Two charged anyons with statistics parameter 3/4 in a trap, between two solvable couplings

Two anyons in a plane gain the phase exp(iπα), α = 3/4, on exchange, and their wavefunction vanishes at contact. They have H = ½(p₁² + p₂² + r₁² + r₂²) + V in oscillator units, with V = 1/r at distance r. E is the lowest level with relative angular momentum α and an unexcited centre of mass.

Bounds are rounded outwards (lower ones down, upper ones up), and λ's fraction of the way between the solvable couplings is rounded down. Relative errors come from the printed numbers.

Write the state as f(r) times the free r^(3/4) exp(−r²/4). On f, H = 11/4 + K + V, and means ⟨…⟩ have the weight r^(5/2) exp(−r²/2). Here Krᵏ = k rᵏ − k(k + 3/2) rᵏ⁻². With V = λ/r and ε = E − 11/4, f = Σcₖrᵏ needs k(k + 3/2)cₖ = λcₖ₋₁ + (k − 2 − ε)cₖ₋₂, with c₀ = 1.

At λ = 0, f = 1 has ε = 0.

To end at degree 1 the series needs ε = 1, and then c₁ = (2/5)λ and c₂ = −1/7 + (2/35)λ². The largest zero of c₂, λ² = 5/2, λ ≈ 1.5811388, gives the nodeless ground state f ≈ 1 + 0.6325r.

ε(λ) is concave, being a minimum of linear functions, and λ = 1 lies at least 0.63245 of the way from 0 to 1.5811388, so ε ≥ 0.63245 ≥ 0.632. The two exact states, used as trial states, give the tangents 1 × 0.6973664 ≤ 0.698 and 1 − 0.5811388 × 0.5775223 ≤ 0.665, whose slopes are their means of 1/r. The chord can be rescaled. Give the first problem 0.4 of the relative kinetic energy and 0.26 of the trap, and the second the rest. They use 1.5811388(0.6³ × 0.74)^¼ ≈ 0.9997 of λ, so ε ≥ (7/4)√(0.4 × 0.26) + (11/4)√(0.6 × 0.74) − 7/4 ≥ 0.6467.

At λ = 1 itself, take ε = 0.4, the best from a scan, and stop at degree 1, working with exact coefficients and rounding only for display:
f ≈ 1 + 0.4r
(K + V − 0.4)f ≈ 0.2400r.
Both are positive, so Barta gives ε ≥ 0.4.

⟨Krᵏ⟩ = 0 and ⟨r⟩ = μ = √2 Γ(9/4)/Γ(7/4) ≈ 1.743416 give ⟨r²⟩ = 7/2. So Barta's unrounded f has ⟨f²⟩ ≈ 2.9547, mean 0.4 + 0.255326 and variance 0.003038. The second level is 2 at λ = 0, and it rises with λ, so Temple subtracts 0.003038/(2 − 0.655326).

Against the estimate ε ≈ 0.65387140 from 14 powers:
method | ε | relative error
chord | ≥ 0.632 | 3.3%
rescaled chord | ≥ 0.6467 | 1.1%
series of degree 1 | ≥ 0.4 | 39%
Temple | ≥ 0.65306 | 0.12%
better tangent | ≤ 0.665 | 1.7%
mean of Barta's f | ≤ 0.6554 | 0.23%
Hence 3.40306 ≤ E ≤ 3.4054.